When do the charges 1 and −4 bind the state (1,1,0)?

An electron in ℝ³ has H = −½Δ − 1/r_A + 4/r_B in atomic units, with A and B fixed R apart. In ξ = (r_A+r_B)/R and η = (r_B−r_A)/R, that state has axial angular momentum m = 0, one node in ξ and one node in η. We enclose the critical distance R* beyond which its energy E is negative.

Bounds are rounded outwards (lower ones down, upper ones up). Gaps and percentages come from the printed bounds, and the last table's shares are rounded down.

Far apart it is A's n = 3 parabolic state with n₁ = 1 and n₂ = 1, and E ≈ −1/18 + 4/R, whose first two terms cancel at R = 72. By scaling, a level once bound stays so as R grows. At zero energy, 2r_Ar_B·H splits into X = −∂(ξ²−1)∂ + 3Rξ and Y = −∂(1−η²)∂ − 5Rη. The state is bound exactly when X's second eigenvalue α and Y's second β have α + β < 0.
Put κ² = 6R and x = κ(ξ−1). Expand in Laguerre functions, f = e^(−x/2) Σ cₖLₖ(x). X is the diagonal κ(2k+1) + κ²/2 + ¼, plus D†D with D = x d/dx + ½. D†D is a sum of squares, Σ ¼[k·cₖ₋₁ − (k+1)cₖ₊₁]². On series Σ (2l+1)uₗPₗ(η) of Legendre polynomials, Y has the form Σ [(2l+1)(l²+l−5R)uₗ² + 5R(l+1)(uₗ−uₗ₊₁)²]. Dropping squares lowers every eigenvalue, setting coefficients to zero raises it, and the negative pivots of Gaussian elimination count a form's negative eigenvalues. Forms are shown rounded, but their pivots come from the exact ones.

Take κ = 20, so R = 200/3, and drop the squares that reach k ≥ 3 or l ≥ 12. X − 260 leaves a tail ≥ 80.2 and
−39.75c₀² + 0.25c₁² + 40.25c₂² + 0.25c₁² + 0.25(c₀ − 2c₂)²,
with the pivots −39.5 (c₀), 0.500 (c₁), 41.3 (c₂), so α ≥ 260. Y + 260 leaves a tail ≥ 82.6 and this matrix:
l | diagonal | to l+1 | pivot
0 | 260 | −333.3 | 260
1 | 786 | −666.7 | 359
2 | 1330 | −1000 | 90.8
3 | 1904 | −1333 | −9111
4 | 2520 | −1667 | 2715
5 | 3190 | −2000 | 2167
6 | 3926 | −2333 | 2080
7 | 4740 | −2667 | 2123
8 | 5644 | −3000 | 2294
9 | 6650 | −3333 | 2726
10 | 7770 | −3667 | 3694
11 | 5016 | – | 1377
With one negative pivot, β ≥ −260, so R* ≥ 200/3.

Take κ = 21, so R = 73.5, and zero the coefficients with k ≥ 3 or l ≥ 12. X − 286 leaves the form
−44.25c₀² − 2.25c₁² + 39.75c₂² + 0.25c₁² + 0.25(c₀ − 2c₂)² + 0.25(2c₁)² + 0.25(3c₂)²,
with the pivots −44.0 (c₀), −1.00 (c₁), 43.0 (c₂), so α < 286. Y + 286 leaves this matrix:
l | diagonal | to l+1 | pivot
0 | 286 | −367.5 | 286
1 | 864 | −735 | 392
2 | 1460 | −1103 | 81.1
3 | 2086 | −1470 | −12905
4 | 2754 | −1838 | 2921
5 | 3476 | −2205 | 2320
6 | 4264 | −2573 | 2169
7 | 5130 | −2940 | 2078
8 | 6086 | −3308 | 1927
9 | 7144 | −3675 | 1467
10 | 8316 | −4043 | −890
11 | 9614 | – | 27977
With 2 negative pivots, β < −286, so R* < 73.5.

With R tuned, longer cuts close in on R*:
Laguerre terms | Legendre terms | R* ≥ | R* < | gap/R* | time
3 | 3 | 24.3 | none | – | 8 ms
3 | 6 | 46 | 667 | 877% | 10 ms
3 | 9 | 60.6 | 81.2 | 29% | 20 ms
3 | 12 | 68.9 | 71.3 | 3.4% | 10 ms
4 | 15 | 70.797 | 70.813 | 0.023% | 20 ms
4 | 18 | 70.8076 | 70.8090 | 0.0020% | 20 ms
6 | 18 | 70.808849 | 70.808883 | 4.8×10⁻⁵% | 30 ms
The estimate 72 was 1.7% too large.

Past 70.8, separation at E < 0 encloses the energy:
R | E | share of −1/18, at least | large-R series
78 | [−0.00677, −0.00493] | 8.8% | −0.00427
92 | [−0.0125, −0.0124] | 22% | −0.0121
110 | [−0.0194, −0.0193] | 34% | −0.0192
140 | [−0.0271, −0.0270] | 48% | −0.0270
210 | [−0.0366, −0.0365] | 65% | −0.0365
350 | [−0.0442, −0.0441] | 79% | −0.0441